Smearing bounds for a quantum plasma of three species

Point charges Z fill space on a rigid background of charge density −3/(4πr_s³), with Coulomb forces, in Hartree units. We bound the ground-state energy per particle, ε, at r_s = 0.06, 0.3, 1 and 6.

Species | Fixed share | Z | Mass | Statistics
A | 0.2 | 2 | 1 | Fermi, four flavours
B | 0.1 | 3 | 3 | Fermi, four flavours
C | 0.7 | 4 | 5 | Bose

Bounds are rounded outwards (lower ones down, upper ones up) unless marked ≈, and each species' trial energy is rounded up. Gaps come from the printed numbers.

Following Lieb and Narnhofer, smear each charge over a radius R, with a share Q(y) of it within yR. By Newton's theorem that lowers the repulsion, and with the self-energies Z²α/R added the electrostatic energy is positive. Here α = (1 + ∫₀¹Q²/y² dy)/2. The background costs ZβR²/(2r_s³) more, with β = ∫₀¹y² dQ. The best R = r_s∛(Zα/β) bounds the potential energy by −cZ^(5/3)/r_s, where c = (3/2)∛(α²β).

(a) The density ∝ y²(1 + 4y²)(1 − y⁵) has Q = (42/71)y⁵ + (120/71)y⁷ − (21/71)y¹⁰ − (70/71)y¹², so Q²/y² = (1764/5041)y⁸ + (10080/5041)y¹⁰ + (14400/5041)y¹² − (1764/5041)y¹³ − (10920/5041)y¹⁵ − (16800/5041)y¹⁷ + (441/5041)y¹⁸ + (2940/5041)y²⁰ + (4900/5041)y²². Then 2α = 1 + 196/5041 + 10080/55451 + 14400/65533 − 126/5041 − 1365/10082 − 2800/15123 + 441/95779 + 140/5041 + 4900/115943 = 2210485375/1890102786, and β = 30/71 + 280/213 − 35/142 − 60/71 = 275/426. So ∛(α/β) = 0.9676 and c ≤ 0.9066.

(b) The density ∝ y³(1 + 2y)(1 − y⁶) has Q = (182/235)y⁶ + (312/235)y⁷ − (91/235)y¹² − (168/235)y¹³, so Q²/y² = (33124/55225)y¹⁰ + (113568/55225)y¹¹ + (97344/55225)y¹² − (33124/55225)y¹⁶ − (117936/55225)y¹⁷ − (104832/55225)y¹⁸ + (8281/55225)y²² + (30576/55225)y²³ + (28224/55225)y²⁴. Then 2α = 1 + 33124/607475 + 9464/55225 + 7488/55225 − 33124/938825 − 6552/55225 − 104832/1049275 + 8281/1270175 + 1274/55225 + 28224/1380625 = 130614198806/112823294375, and β = 273/470 + 728/705 − 78/235 − 728/1175 = 4667/7050. So ∛(α/β) = 0.9562 and c ≤ 0.9080.

(c) The density ∝ (1 + 4y)(1 − y⁶)/y² has Q = (14/33)y + (28/33)y² − (2/33)y⁷ − (7/33)y⁸, so Q²/y² = 196/1089 + (784/1089)y + (784/1089)y² − (56/1089)y⁶ − (28/99)y⁷ − (392/1089)y⁸ + (4/1089)y¹² + (28/1089)y¹³ + (49/1089)y¹⁴. Then 2α = 1 + 196/1089 + 392/1089 + 784/3267 − 8/1089 − 7/198 − 392/9801 + 4/14157 + 2/1089 + 49/16335 = 2169007/1274130, and β = 14/99 + 14/33 − 14/297 − 28/165 = 518/1485. So ∛(α/β) = 1.346 and c ≤ 0.9484.

The uniform ball has α = β = 3/5 and c = 9/10, the best of these. Here ⟨Z^(5/3)⟩ = 0.2 × 3.17480 + 0.1 × 6.24025 + 0.7 × 10.0794 = 8.31457, which one radius for all would raise to ∛(⟨Z²⟩²⟨Z⟩) = ∛(12.9² × 3.5) = 8.35121. Ideal Fermi seas bound the kinetic energy by (0.2 × 0.103268 + 0.1 × 0.0216848)/r_s² ≈ 0.0228221/r_s². From above, fermions take the best of a Fermi sea, a polarized one and a polarized determinant of Gaussians on a bcc lattice while bosons take a Bogoliubov state or a bcc crystal of Gaussians. The species are either mixed but independent, or apart in neutral domains, and the table has each one's energy per particle.

r_s | 0.06 | 0.3 | 1 | 6
ε ≥, uniform balls of one radius | −119.0 | −24.81 | −7.494 | −1.253
ε ≥, (a) | −119.3 | −24.88 | −7.516 | −1.256
ε ≥, (b) | −119.5 | −24.92 | −7.527 | −1.258
ε ≥, (c) | −125.1 | −26.04 | −7.863 | −1.314
ε ≥, uniform balls with R ∝ ∛Z | −118.4 | −24.70 | −7.461 | −1.247
A mixed | 19.4 (sea) | −0.72 (sea) | −0.669 (crystal) | −0.181 (crystal)
B mixed | −11.2 (polarized) | −5.54 (crystal) | −2.025 (crystal) | −0.380 (crystal)
C mixed | −59.5 (crystal) | −20.63 (crystal) | −7.182 (crystal) | −1.315 (crystal)
ε ≤, mixed | −38.8 | −15.13 | −5.363 | −0.994
A apart | 102.6 (sea) | 1.03 (sea) | −0.727 (polarized) | −0.329 (crystal)
B apart | −6.8 (sea) | −9.57 (crystal) | −4.089 (crystal) | −0.829 (crystal)
C apart | −61.1 (crystal) | −21.92 (crystal) | −7.688 (crystal) | −1.413 (crystal)
ε ≤, apart | −22.9 | −16.09 | −5.935 | −1.137
best gap/(0.9⟨Z^(5/3)⟩/r_s) | 64% | 35% | 20% | 8.8%